Using the spin of an open shell in a 2-RDM bound: 7 electrons in 6 orbitals of the radical N[AsH]

The radical AsH₃N (SMILES N[AsH]). Bond lengths in Å: N–As 1.83; As–H5 1.51. We keep 7 electrons in 6 localized ROHF/def2-SVP orbitals of the doublet, and freeze the other 36. Filled in the mean field: 1 = σ(N–As), 2 = σ(As–H5), 3 = sp(As). Half filled: 4 = p(As). Empty: 5 = σ*(N–As), 6 = σ*(As–H5).

H = Σ h_pq E_pq + ½ Σ (pq|rs)(E_pq E_rs − δ_qr E_ps), where E_pq = a_p†a_q + b_p†b_q, and a and b annihilate up and down electrons. Our bounds are for this finite model, defined by these rounded integrals, with h_pq = h_qp, (pq|rs) = (qp|rs) = (rs|pq) and all others zero. Repulsion integrals under 10 were replaced by their mean field. All energies are in millihartree.
h11 = −2925, h22 = −2657, h33 = −2583, h44 = −2248, h55 = −2132, h66 = −2037, h12 = −93, h13 = −146, h14 = 11, h15 = 63, h16 = −35, h23 = −173, h24 = −1, h25 = 47, h26 = −144, h34 = −2, h35 = 107, h36 = −104, h45 = 1, h56 = 4
(11|11) = 676, (11|22) = 295, (11|33) = 305, (11|44) = 324, (11|55) = 489, (11|66) = 308, (22|22) = 580, (22|33) = 305, (22|44) = 320, (22|55) = 305, (22|66) = 491, (33|33) = 485, (33|44) = 375, (33|55) = 352, (33|66) = 335, (44|44) = 371, (44|55) = 332, (44|66) = 323, (55|55) = 427, (55|66) = 316, (66|66) = 464
(13|13) = 13, (15|15) = 117, (16|16) = 11, (23|23) = 15, (24|24) = 19, (25|25) = 14, (26|26) = 119, (34|34) = 70, (35|35) = 49, (36|36) = 41, (45|45) = 19, (46|46) = 19, (56|56) = 20
(11|12) = 17, (11|13) = 26, (11|14) = −12, (11|15) = 123, (11|16) = −15, (11|25) = −23, (11|26) = 42, (11|35) = −66, (11|56) = −47, (22|15) = −36, (22|16) = 25, (22|23) = 29, (22|25) = −16, (22|26) = −80, (22|35) = 10, (22|36) = 64, (33|15) = −55, (33|25) = 12, (33|26) = 62, (33|36) = −18, (33|56) = 18, (44|15) = −26, (44|23) = 17, (44|26) = 44, (44|36) = 16, (55|13) = 13, (55|15) = 50, (55|16) = −10, (55|26) = 44, (55|35) = −29, (55|56) = −19, (66|15) = −32, (66|16) = 19, (66|23) = 15, (66|25) = −11, (66|26) = −64, (66|36) = 39
(13|35) = −22, (15|16) = −21, (15|26) = −11, (15|35) = −10, (15|56) = −19, (23|26) = 12, (23|35) = 11, (23|36) = 21, (24|34) = 17, (24|46) = 16, (25|56) = 13, (26|36) = −11, (34|45) = −10, (34|46) = 17, (35|36) = 16

How cheaply can we narrow the window on the energy E of the lowest doublet, and how much comes from its spin alone? The variational 2-RDM (two-electron reduced density matrix) lower bound, or bootstrap, is a semidefinite program. Its unknowns are the one- and two-body moments (expectation values), and it minimizes ⟨H⟩ under conditions that the true state meets. The moments that it finds, the minimizer, need not be those of any state. They can be taken real, and averaged over spin rotations. For an open shell, averaging over rotations makes the program smaller but the bound weaker. We start with the sum rules ⟨N⟩ = 7, ⟨E_pq N⟩ = 7⟨E_pq⟩ and ⟨S²⟩ = ¾, and with ⟨O†O⟩ ≥ 0 for every O that removes two electrons (the P condition), adds two (Q) or moves one (G). Our plan from the start is to take the state with Sz = S in place of the average over rotations. In the first step we compare that with some cheap conditions, and then we set a target for the gap. At each later step we try further conditions, going on to larger ones, up to a limit, if none gains much. We shortlist them by their results, and from that list keep the cheapest that meets the target, or else the cheapest that gains at least nine tenths as much as the best.

For orbital 1, say, α1 = a1†a1, β1 = b1†b1, α1′ = 1 − α1, n1 = E11, m1 = 2 − n1, q1 = n1 − 1, S1 is its spin, and z1, s1 and d1 project on zero, single and double occupation. A configuration lists the number of electrons in each orbital. The upper bound comes from a trial state, here the lowest doublet eigenvector, at −11352.675. Its main configurations, with their weights rounded down, are 222100 97.5%, 202102 0.99%, 022120 0.67%, 220120 0.15%, 212101 0.13%, 211102 0.08%. Numbers are computed in floating point unless they are called proved. Proved bounds are rounded outwards. Unproved energies and gains can be off by 1 in their last digit, as we round them so that they add up. Working uses the printed numbers, an expectation value given without working uses the unrounded moments, and a 0 may be a small number rounded.

Step 1. P, Q and G give −11357.741, which leaves a gap of 5.066. We show a few of the moments, rounded, in units of 10⁻⁴. We mostly pick ones that differ a lot from the trial state's, or that a test below depends on.
moment | meaning | trial state | minimizer
q4 | excess electrons in p(As) | 0 | 71
s4 | p(As) singly occupied | 10000 | 9921
z3 | sp(As) empty | 29 | 65
S2·S4 | spin correlation of σ(As–H5) and p(As) | −9 | 27
S3·S4 | spin correlation of sp(As) and p(As) | −6 | −34
S4·S5 | spin correlation of p(As) and σ*(N–As) | −1 | 18
E63 | an electron from sp(As) to σ*(As–H5) | 26 | −19
Against the trial state, the minimizer changes the terms of H that move no electrons by +5.79. Among the others, it saves most on moving an electron from sp(As) to σ*(As–H5) (−1.97), then a pair from sp(As) to σ*(N–As) (−1.67), then a pair from σ(As–H5) to σ*(As–H5) (−1.29).

In this step we search separately for inequalities that involve the total spin, and reserve up to two numbered tests for them, even if other kinds of test promise more. To find the other numbered tests, we scan thousands of simple inequalities and equations at the minimizer, and pick a few that it breaks, favouring short ones with a large estimated gain.

(1) Let T = S3 + S4, the spin of sp(As) and p(As), and R = S − T. They must couple to spin ½, so T·S = ½(S² + T² − R²) is 0 if T² = 0, and otherwise has these ranges: T² = ¾, −¼ to ¾; T² = 2, −½ to 1. So T² − T·S ≥ 0.
⟨T·R⟩ = ⟨S1·S3 + S2·S3 + S3·S5 + S3·S6 + S1·S4 + S2·S4 + S4·S5 + S4·S6⟩ = −7 + (−7) + 0 + 0 + 17 + 27 + 18 + (−6) = 42
With T·S = T² + T·R, ⟨T² − T·S⟩ = ⟨−T·R⟩ = −42, which is impossible. The trial state gives 28.5. Mixing in 42/70.5 ≈ 60% of the trial state would repair it, so alone it can close at most that much of the gap.

(2) While sp(As) holds one electron, the other orbitals have spin 0 or 1, to make ½ in all. Then S3·S = ½(S² + S3² − (S − S3)²) is ¾ or −¼. So S3·S ≥ −¼ s3.
⟨S3·S⟩ = ⟨¾ s3 + S1·S3 + S2·S3 + S3·S4 + S3·S5 + S3·S6⟩ = ¾(16) + (−7) + (−7) + (−34) + 0 + 0 = −36
⟨¼ s3 + S3·S⟩ = ¼(16) + (−36) = −32, which is impossible. The trial state gives 9.6. So alone it can close at most 32/41.6 ≈ 77% of the gap.

(3) The spin of sp(As) can't pair fully with σ(N–As) and p(As) at once. They have spin j ≤ 1, and its product with a spin ½ is at least −(j + 1)/2. So S3·(S1 + S4) ≥ −s3.
⟨s3 + S1·S3 + S3·S4⟩ = 16 + (−7) + (−34) = −25, which is impossible. The trial state gives 15.3. So alone it can close at most 25/40.3 ≈ 62% of the gap.

Erdahl's T1 condition is ⟨O†O + OO†⟩ ≥ 0 for any sum O of products of three annihilators. The three-body terms cancel. Braces limit O to some orbitals. We can ask that a few orbitals have a positive reduced density matrix, with only the electron numbers and spins that the other orbitals can complete. Its higher moments are new unknowns, shared with any other condition on those orbitals.
A condition's cost is its number of Lagrange multipliers: one for an equation or inequality, and r(r + 1)/2 for each spin block with r rows, which makes 2034 for P, Q and G. Its least eigenvalue is that of its matrix at the current minimizer, in the moments' units, with a row for each distinct product of operators. Its gain is the rise in the bound when we add it and solve again. A density matrix has a row for each allowed state. Higher moments are chosen to make the least eigenvalue as large as possible, even where kept conditions share them.
Instead of averaging over rotations, we can take the member |ψ⟩ of the multiplet with Sz = S. Its up and down moments are then separate unknowns, the sum rules say that N↑ − 4, N↓ − 3 and S₊ = Σ a_p†b_p annihilate it, and each block has one change in Sz instead of one spin.
To search for good orbitals for a type of condition, we estimate the gains of many choices, solve with up to three of the most promising, and list the best. Other candidates may just take the orbitals of a numbered test. In all we solve with 12 conditions, and list 8.
condition | cost | least eigenvalue | gain
(1) alone | 1 | – | 0.142
(2) alone | 1 | – | 0.233
(3) alone | 1 | – | 0.129
(2) for every choice of orbitals | 6 | – | 0.234
density matrix of {2,3,6} | 104 | −2.4 | 1.062
density matrices of {1,5,6}, {2,3,6}, {2,5,6} and {3,4,5} | 416 | −4.8 | 1.959
T1 on {1,2,3,5,6} | 875 | −36 | 2.134
P, Q and G for Sz = S | 5772 | – | 3.445
Taking Sz = S gains most in this table, but we put a low cap on the others' cost. Adding all of T1 instead would gain 3.438 at a cost of 2695. As planned, we take Sz = S from now on, and the gap falls to 1.621. We set a target of 0.15.

Step 2.
moment | meaning | trial state | minimizer
m2n6 | holes in σ(As–H5) times electrons in σ*(As–H5) | 438 | 463
m3n5 | holes in sp(As) times electrons in σ*(N–As) | 96 | 155
n5n6 | electrons in σ*(N–As) times electrons in σ*(As–H5) | 16 | 139
α4 − β4 | spin density of p(As) | 9969 | 9938
α5 − β5 | spin density of σ*(N–As) | 5 | 24

(4) X = β1′ + β3′ − β5 takes integer values, so X(X − 1) ≥ 0.
⟨½X(X − 1)⟩ = ⟨β5 + β1′β3′ − β1′β5 − β3′β5⟩ = 104 + 14 − 83 − 38 = −3, which is impossible. The trial state gives 1.8. So alone it can close at most 3/4.8 ≈ 62% of the gap.

(5) This tests the amplitude for moving a pair from σ(As–H5) to sp(As) with the T1 operators u = a2b2b6, v = a3b3b6 and w = b3a6b6, writing (u,v) for ⟨u†v + vu†⟩.
(u,u) = ⟨α2β2β6 + α2′β2′β6′⟩ = ⟨β6 + α2′β2′ − α2′β6 − β2′β6⟩ = 129 + 106 − 110 − 119 = 6
(v,v) = ⟨α3β3β6 + α3′β3′β6′⟩ = ⟨β6 + α3′β3′ − α3′β6 − β3′β6⟩ = 129 + 42 − 23 − 28 = 120
(w,w) = ⟨β3α6β6 + β3′α6′β6′⟩ = ⟨β3′ − β3′α6 − β3′β6 + α6β6⟩ = 57 − 34 − 28 + 125 = 120
(u,v) = ⟨a3†b3†b2a2⟩ = 42
(u,w) = ⟨−a6†b3†b2a2⟩ = 14
(v,w) = ⟨a6†a3β3′ − a6†a3β6⟩ = 1 − 1 = 0
For O = 7u − 2v − w, (O,O) = 49(6) + 4(120) + 120 − 28(42) − 14(14) + 4(0) = −478, which is impossible. The trial state gives 284.

(6) In a doublet, the spins of σ(As–H5) and σ*(As–H5) are correlated equally along every axis, since 3 S2z S6z − S2·S6 has spin 2, which can't couple ½ to ½.
⟨3 S2z S6z − S2·S6⟩ = ⟨−½ α2′α6 + ½ β2′α6 + ½ α2′β6 + a2†b6†b2a6 − ½ β2′β6⟩ = −½(113) + ½(122) + ½(110) + (−3) − ½(119) = −3, which is impossible.

T2 is like T1, but for products of a creator followed by two annihilators. Three sets in braces give the orbitals for each of O's three factors. Spin-resolved P, Q and G count only the part of O|ψ⟩ whose spin equals its Sz = M ≥ 0. With O′ = [S₊, O] and O″ = [S₊, O′], its squared norm is ⟨O†O⟩ − ⟨O′†O′⟩/(2M + 2) + ⟨O″†O″⟩/(2(2M + 2)(2M + 3)). The quadrupole sum rules say that all two-body operators of spin 2 have zero expectation in a doublet. The Brillouin conditions are ⟨[H, E_pq]⟩ = 0, which holds in any eigenstate.
We solve with 16 conditions, and list 12.
condition | cost | least eigenvalue | gain
(4) alone | 1 | – | 0.011
Brillouin conditions | 15 | – | 0.000
T1 on {2,3,6} | 92 | −9.2 | 0.220
T2 on {2,4} | 116 | −4.0 | 0.003
quadrupole sum rules | 120 | – | 0.204
density matrix of {1,3,5} | 218 | – | 0.111
density matrix of {2,3,6} | 218 | – | 0.308
T1 on {2,3,5,6} | 620 | −16 | 0.398
T2 on {5,6}†{1,2}{5,6} | 672 | −15 | 0.147
spin-resolved Q | 786 | −17 | 0.175
spin-resolved P | 786 | −9.5 | 0.035
spin-resolved G | 3294 | −25 | 0.395
Nothing comes from the Brillouin conditions, since P, Q and G are the same in any orbitals, so that no rotation of the minimizer can lower its energy. We keep T1 on {2,3,5,6}, and the gap falls to 1.223.

Step 3.
moment | meaning | trial state | minimizer
m2n5 | holes in σ(As–H5) times electrons in σ*(N–As) | 14 | 89
n5n6 | electrons in σ*(N–As) times electrons in σ*(As–H5) | 16 | 119
α4 − β4 | spin density of p(As) | 9969 | 9945
α5 − β5 | spin density of σ*(N–As) | 5 | 18
E53² | a pair from sp(As) to σ*(N–As) | −797 | −891

(7) In a doublet, the spins of sp(As) and p(As) are correlated equally along every axis, since S3·S4 − 3 S3z S4z has spin 2, which can't couple ½ to ½.
⟨S3·S4 − 3 S3z S4z⟩ = ⟨½ α3′α4 − ½ β3′α4 − ½ α3′β4 − a3†b4†b3a4 + ½ β3′β4⟩ = ½(41) − ½(40) − ½(15) − 6 + ½(19) = −3.5, which is impossible.

We solve with 13 conditions, and list 9.
condition | cost | least eigenvalue | gain
Brillouin conditions | 15 | – | 0.001
density matrix of {2,4} | 26 | – | 0.002
T2 on {2,4} | 116 | −1.3 | 0.001
quadrupole sum rules | 120 | – | 0.134
T1 on {1}{1,2,3,5}{1,3,5,6} | 642 | −12 | 0.192
T2 on {5,6}†{1,2}{5,6} | 672 | −8.2 | 0.063
spin-resolved Q | 786 | −14 | 0.182
spin-resolved P | 786 | −8.4 | 0.035
spin-resolved G | 3294 | −19 | 0.297
We keep spin-resolved G, and the gap falls to 0.926.

Step 4.
moment | meaning | trial state | minimizer
m1n6 | holes in σ(N–As) times electrons in σ*(As–H5) | 14 | 86
n5n6 | electrons in σ*(N–As) times electrons in σ*(As–H5) | 16 | 110
α4 − β4 | spin density of p(As) | 9969 | 9946
α5 − β5 | spin density of σ*(N–As) | 5 | 14
E53² | a pair from sp(As) to σ*(N–As) | −797 | −868
Against the trial state, the minimizer changes the terms of H that move no electrons by +1.77. Among the others, it saves most on moving a pair from sp(As) to σ*(N–As) (−0.34), then a pair from σ(As–H5) to σ*(As–H5) (−0.28), then two electrons from sp(As) to σ*(N–As) and σ*(As–H5) (−0.26).

(8) This tests the amplitude for moving an electron from σ*(N–As) to σ*(As–H5) with the T1 operators u = b1b2b6, v = b1b2b5, w = b1b3b5 and x = b2b5b6.
(u,u) = ⟨β1β2β6 + β1′β2′β6′⟩ = ⟨β6 + β1′β2′ − β1′β6 − β2′β6⟩ = 12
(v,v) = ⟨β1β2β5 + β1′β2′β5′⟩ = ⟨β5 + β1′β2′ − β1′β5 − β2′β5⟩ = 17
(w,w) = ⟨β1β3β5 + β1′β3′β5′⟩ = ⟨β5 + β1′β3′ − β1′β5 − β3′β5⟩ = −2, which is already impossible
(x,x) = ⟨β2β5β6 + β2′β5′β6′⟩ = ⟨β2′ − β2′β5 − β2′β6 + β5β6⟩ = 16
(u,v) = ⟨b6†b5 − b6†b5β1′ − b6†b5β2′⟩ = 22
(u,w) = ⟨b2†b6†b5b3⟩ = 5
(u,x) = ⟨b5†b1β2′ − b5†b1β6⟩ = −1
(v,w) = ⟨−b3†b2β1′ + b3†b2β5⟩ = 1
(v,x) = ⟨−b6†b1β2′ + b6†b1β5⟩ = −4
(w,x) = ⟨−b2†b6†b3b1⟩ = −2
For O = 5u − 4v − 3w − x, (O,O) = 25(12) + 16(17) + 9(−2) + 16 − 40(22) − 30(5) − 10(−1) + 24(1) + 8(−4) + 6(−2) = −470, which is impossible. The trial state gives 246. So alone it can close at most 470/716 ≈ 66% of the gap.

(9) This tests the amplitude for moving an electron from σ*(N–As) to σ*(As–H5) with the T2 operators u = a5†b1b5, v = a6†b1b5, w = a6†b1b6 and x = a1†b1b2.
(u,u) = ⟨β1α5′β5 + β1′α5β5′⟩ = ⟨β5 + β1′α5 − β1′β5 − α5β5⟩ = 102 + 80 − 80 − 98 = 4
(v,v) = ⟨β1β5α6′ + β1′β5′α6⟩ = ⟨β5 − β1′β5 + β1′α6 − β5α6⟩ = 102 − 80 + 22 − 28 = 16
(w,w) = ⟨β1α6′β6 + β1′α6β6′⟩ = ⟨β6 + β1′α6 − β1′β6 − α6β6⟩ = 128 + 22 − 19 − 124 = 7
(x,x) = ⟨α1′β1β2 + α1β1′β2′⟩ = ⟨α1′ − α1′β1′ − α1′β2′ + β1′β2′⟩ = 80 − 75 − 17 + 15 = 3
(u,v) = ⟨a6†a5β1′ − a6†a5β5⟩ = −13 − 0 = −13
(u,w) = ⟨−a5†b6†b5a6⟩ = −2
(u,x) = ⟨−a5†b2†b5a1⟩ = 2
(v,w) = ⟨b6†b5 − b6†b5β1′ − b6†b5α6⟩ = 12 − (−13) − 10 = 15
(v,x) = ⟨−a6†b2†b5a1⟩ = 0
(w,x) = ⟨−a6†b2†b6a1⟩ = −3
For O = 2u + 2v − 2w − x, (O,O) = 4(4) + 4(16) + 4(7) + 3 + 8(−13) − 8(−2) − 4(2) − 8(15) − 4(0) + 4(−3) = −117, which is impossible. The trial state gives 50.

We solve with 21 conditions, and list 12. From a long list like this one we also drop some at random, but never the best of all.
condition | cost | least eigenvalue | gain
(8) alone | 1 | – | 0.036
(9) with any coefficients | 10 | −9.1 | 0.026
quadrupole sum rules | 120 | – | 0.049
density matrix of {1,5,6} | 218 | – | 0.207
T1 on {1,5}{2,3}{5,6} | 462 | −9.7 | 0.071
T1 on {1,2,5,6} | 620 | −12 | 0.113
T1 on {1}{2,3,5}{1,2,3,5,6} | 642 | −11 | 0.199
T1 on {1}{1,2,3,5}{1,3,5,6} | 642 | −11 | 0.170
spin-resolved P | 786 | −1.4 | 0.007
spin-resolved Q | 786 | −5.5 | 0.045
T2 on {1,5,6}†{1,2}{5,6} | 1488 | −10 | 0.110
T1 on {1,2}{3,5,6}{1,2,3,5,6} | 1650 | −15 | 0.328
We keep T1 on {1,2}{3,5,6}{1,2,3,5,6}, and the gap falls to 0.598.

Step 5. The unit is now 10⁻⁵.
moment | meaning | trial state | minimizer
d5 | σ*(N–As) doubly occupied | 933 | 988
n5n6 | electrons in σ*(N–As) times electrons in σ*(As–H5) | 163 | 747
α4 − β4 | spin density of p(As) | 99687 | 99533
α5 − β5 | spin density of σ*(N–As) | 52 | 94
E53² | a pair from sp(As) to σ*(N–As) | −7972 | −8571

(10) In a doublet, the spins of p(As) and σ*(As–H5) are correlated equally along every axis, since 3 S4z S6z − S4·S6 has spin 2, which can't couple ½ to ½.
⟨3 S4z S6z − S4·S6⟩ = ⟨½ α4α6 − ½ β4α6 − ½ α4β6 + a4†b6†b4a6 + ½ β4β6⟩ = ½(1264) − ½(196) − ½(1225) + 54 + ½(35) = −7, which is impossible.

(11) This tests the amplitude for moving an electron from σ*(N–As) to σ*(As–H5) with the T2 operators u = a5†b1b5, v = a6†b1b5, w = a1†b3b5 and x = a5†b1b6.
(u,u) = ⟨β1α5′β5 + β1′α5β5′⟩ = ⟨β5 + β1′α5 − β1′β5 − α5β5⟩ = 29
(v,v) = ⟨β1β5α6′ + β1′β5′α6⟩ = ⟨β5 − β1′β5 + β1′α6 − β5α6⟩ = 201
(w,w) = ⟨α1′β3β5 + α1β3′β5′⟩ = ⟨β3′ − α1′β3′ + α1′β5 − β3′β5⟩ = 869
(x,x) = ⟨β1α5′β6 + β1′α5β6′⟩ = ⟨β6 + β1′α5 − β1′β6 − α5β6⟩ = 1733
(u,v) = ⟨a6†a5β1′ − a6†a5β5⟩ = −96
(u,w) = ⟨−a5†b3†b1a1⟩ = −53
(u,x) = ⟨b6†b5 − b6†b5β1′ − b6†b5α5⟩ = 197
(v,w) = ⟨−a6†b3†b1a1⟩ = 13
(v,x) = ⟨−a6†b6†b5a5⟩ = −290
(w,x) = 0
For O = 15u + 5v + w − x, (O,O) = 225(29) + 25(201) + 869 + 1733 + 150(−96) + 30(−53) − 30(197) + 10(13) − 10(−290) − 2(0) = −4718, which is impossible. The trial state gives 2940.

We solve with 21 conditions, and list 12.
condition | cost | least eigenvalue | gain
(11) with any coefficients | 10 | −19 | 0.009
quadrupole sum rules | 120 | – | 0.041
density matrix of {1,5,6} | 218 | – | 0.069
spin-resolved P | 786 | −25 | 0.006
spin-resolved Q | 786 | −36 | 0.029
density matrices of {1,2,3}, {1,3,5}, {1,5,6} and {3,5,6} | 872 | – | 0.119
T2 on {1,5,6}†{1,3}{5,6} | 1488 | −23 | 0.014
T1 on {1,2,3,5,6} | 2660 | −63 | 0.187
T2 on {1,2,3,5,6}†{1,5}{1,6} | 2790 | −39 | 0.041
T1 on {1,5}{1,2,3,4}{2,4,5,6} | 3932 | −55 | 0.024
T2 on {1,3,5,6}†{1,3,6}{1,3,5,6} | 7740 | −78 | 0.121
all of T1 | 8610 | −93 | 0.260
We keep all of T1, and the gap falls to 0.338.

Step 6.
moment | meaning | trial state | minimizer
m2n5 | holes in σ(As–H5) times electrons in σ*(N–As) | 140 | 479
n5n6 | electrons in σ*(N–As) times electrons in σ*(As–H5) | 163 | 556
α2 − β2 | spin density of σ(As–H5) | 69 | 91
α4 − β4 | spin density of p(As) | 99687 | 99626
E53² | a pair from sp(As) to σ*(N–As) | −7972 | −8336

(12) In a doublet, the spins of σ(N–As) and p(As) are correlated equally along every axis, since S1·S4 − 3 S1z S4z has spin 2, which can't couple ½ to ½.
⟨S1·S4 − 3 S1z S4z⟩ = ⟨½ α1′α4 − ½ β1′α4 − ½ α1′β4 − a1†b4†b1a4 + ½ β1′β4⟩ = −5, which is impossible.

We solve with 9 conditions, and list 8.
condition | cost | least eigenvalue | gain
Brillouin conditions | 15 | – | 0.000
quadrupole sum rules | 120 | – | 0.027
density matrix of {1,5,6} | 218 | – | 0.029
spin-resolved P | 786 | −2.4 | 0.002
spin-resolved Q | 786 | −17 | 0.014
T1 on {1,2,3,5,6} | 2660 | 0.02 | 0.000
T2 on {1,3,5,6} | 8432 | −22 | 0.034
T2 on {1,2,3,5,6}†{3,5,6}{1,2,3,5,6} | 24720 | −41 | 0.190
The last addition has cut the gain of T1 on {1,2,3,5,6} from 0.187 to 0.000. We keep T2 on {1,2,3,5,6}†{3,5,6}{1,2,3,5,6}, and the gap falls to 0.148.

T2′ extends T2 by letting each of its two squares add its own single annihilators, on any of the same orbitals, to O.
That meets the target. All three spin-resolved conditions and the quadrupole sum rules, in place of our additions, would leave 1.105. Leaving out each addition in turn would lose 0.000, 0.026, 0.000, 0.057 and 0.190. So T1 on {1,2}{3,5,6}{1,2,3,5,6}, the costliest that the target can spare, could now be dropped, which would save 1650 and leave a gap of 0.148. For comparison, P, Q and G for Sz = S would leave 0.431 with all of T1 at a cost of 8610, or 0.005 with all of T2′ at a cost of 109632.

For the conditions that we kept, the Lagrange multipliers write H as a constant plus terms with nonnegative expectation values (a sum-of-squares certificate, too long to print). Rounding them and the trial state, checking in exact arithmetic and rounding the result outwards proves −11352.824 ≤ E ≤ −11352.674.
Evaluating the certificate in the trial state shows where the remaining gap is, rounded so as to add up: 0.007 in P, 0.013 in Q, 0.014 in G, 0.027 in spin-resolved G, 0.030 in all of T1 and 0.057 in T2 on {1,2,3,5,6}†{3,5,6}{1,2,3,5,6}. The other conditions have under 0.001 each.